Exactly solvable pieces for the spin-3/2 Heisenberg model on the columnar dimer square lattice, J = (2/3, −1, 1)

Spins 3/2 sit on the infinite columnar dimer square lattice. Its 2D cell has two sites (A1, A2), and A2(−1,0) is A2 shifted by (−1,0) cells. Each cell's four bonds form three symmetry classes:
class 1, J₁ = 2/3: A1–A2 (making dimers)
class 2, J₂ = −1: A1–A2(−1,0) (making dimers)
class 3, J₃ = 1: A1–A1(0,1), A2–A2(0,1) (making chains)
H = Σ J Sᵢ·Sⱼ counts each bond once, with ħ = 1. Bound the ground-state energy per site, e.

Decimal bounds are rounded outwards (lower ones down, upper ones up). Gaps and percentages come from the printed numbers.

Let cₖ be the mean of ⟨S·S⟩ over class k. The classes have 1/2, 1/2 and 1 bonds per site, so e = (1/3)c₁ − (1/2)c₂ + c₃. An operator inequality on a small piece, averaged over its symmetry copies, constrains c₁, c₂ and c₃ in any state. Minimizing e under such constraints gives a lower bound. A piece's sites are numbered as listed, and a sum of spins shares its letter with its quantum number.

Single bonds allow −15/4 ≤ c₁, c₂, c₃ ≤ 9/4, so e ≥ −49/8, with the optimum c = (−15/4, 9/4, −15/4).

Stars.
(a) On the two-arm star {A1, A1(0,1), A1(0,−1)}, K = S₂+S₃ and T = S₁+K give S₁·K = (1/2)T(T+1) − (1/2)K(K+1) − 15/8, with minimum −6 at (K, T) = (3, 3/2) (next −9/2 at (2, 1/2), then −7/2 at (3, 5/2)). Its two bonds of class 3 give 2c₃ ≥ −6, which the last optimum's −15/2 violates.
(b) On the three-arm star {A1, A2, A1(0,1), A1(0,−1)}, K = S₂+S₃+S₄ and T = S₁+K give S₁·K = (1/2)T(T+1) − (1/2)K(K+1) − 15/8, with minimum −33/4 at (K, T) = (9/2, 3) (next −27/4 at (7/2, 2), then −21/4 at (5/2, 1)). Its bonds 1–2 (class 1) and 1–3, 1–4 (class 3) give c₁ + 2c₃ ≥ −33/4, which the last optimum's −45/4 violates.
By c₂ ≤ 9/4, (a) and (b), e = (1/2)(−c₂) + (1/6)(2c₃) + (1/3)(c₁ + 2c₃) ≥ −9/8 − 1 − 11/4 = −39/8, now at c = (−9/4, 9/4, −3).

Complete multipartite pieces.
(c) On the square {A1, A2(0,1), A2, A1(0,1)} (opposite corners first), K = S₁+S₂, L = S₃+S₄ and T = K+L give K·L = (1/2)T(T+1) − (1/2)L(L+1) − (1/2)K(K+1), with minimum −12 at (K, L, T) = (3, 3, 0) (next −11 at (3, 3, 1)). Its bonds 1–3, 2–4 (class 1) and 1–4, 2–3 (class 3) give 2c₁ + 2c₃ ≥ −12, which the last optimum's −21/2 satisfies.
They gain nothing, as c = (−9/4, 9/4, −3) still satisfies both inequalities kept for these pieces. The other is 2c₂ + 2c₃ ≥ −12, from equal weights on the square {A1, A2(−1,1), A1(0,1), A2(−1,0)} (opposite corners first).

Trial states give upper bounds.
Put A2 down and A1 up, reversing with each step along the first or second axis. Then 1 of 1, 0 of 1 and 2 of 2 bonds are antiparallel, so c = (−9/4, 9/4, −9/4) and e ≤ −33/8 = −4.125.
On each antiparallel bond, with i up and j down, now apply exp(−2iθ SˣᵢSʸⱼ), and write s = sin θ, u = cos θ. These gates commute, and a partner of spin S shortens a site's mean spin by u^(2S). Summing 2S over a site's partners gives m = 9. With g = uᵐ⁻¹, a gated bond's ⟨S·S⟩ is multiplied by gᵢgⱼ + s(gᵢ + gⱼ), and any other's by u^(2S) for each partner that its ends don't share:
  c₁ = −(9/4)u¹⁶ − (9/2)su⁸
  c₂ = (9/4)u¹⁸
  c₃ = −(9/4)u¹⁶ − (9/2)su⁸
At s = 0.08, c ≈ (−2.4882, 2.1237, −2.4882) and e ≤ −4.3794.

Each row keeps the pieces above it, except in the last column. Gaps run from the exact fractions above to the −4.3794 of the gated state, relative to its magnitude.
pieces added | inequalities kept for these pieces (the strongest for each left side) | e ≥ | gap | e ≥ from these and single bonds
single bonds | 6 | −6.1250 | 40% | −6.1250
stars | 8 | −4.8750 | 11% | −4.8750
complete multipartite pieces | 2 | −4.8750 | 11% | −5.6250
The last column also rests on:
  for complete multipartite pieces, e = (1/2)(−c₂) + (2/3)c₃ + (1/6)(2c₁ + 2c₃) ≥ −9/8 − 5/2 − 2 = −45/8
Of the inequalities kept in all rows together, six aren't printed above, as no bound in the table needs them.

So −4.8750 ≤ e ≤ −4.3794. The gated state leaves slack 0.1263 in c₂ ≤ 9/4, 1.0236 in (a) and 0.7854 in (b). Multiplied by 1/2, 1/6 and 1/3, that is 13%, 34% and 53% of the gap of 0.4956. With e ≤ −4.3794, single bonds and the lettered inequalities force c₁ ≤ −0.763; c₂ ≥ 1.258; −3.000 ≤ c₃ ≤ −2.004.

Varying J₃ alone needs no new inequality. The bound is then a broken line:
J₃ | optimal c | e ≥
0 to 2/3 | (−15/4, 9/4, −9/4) | −19/8 − (9/4)J₃
2/3 to 2 | (−9/4, 9/4, −3) | −15/8 − 3J₃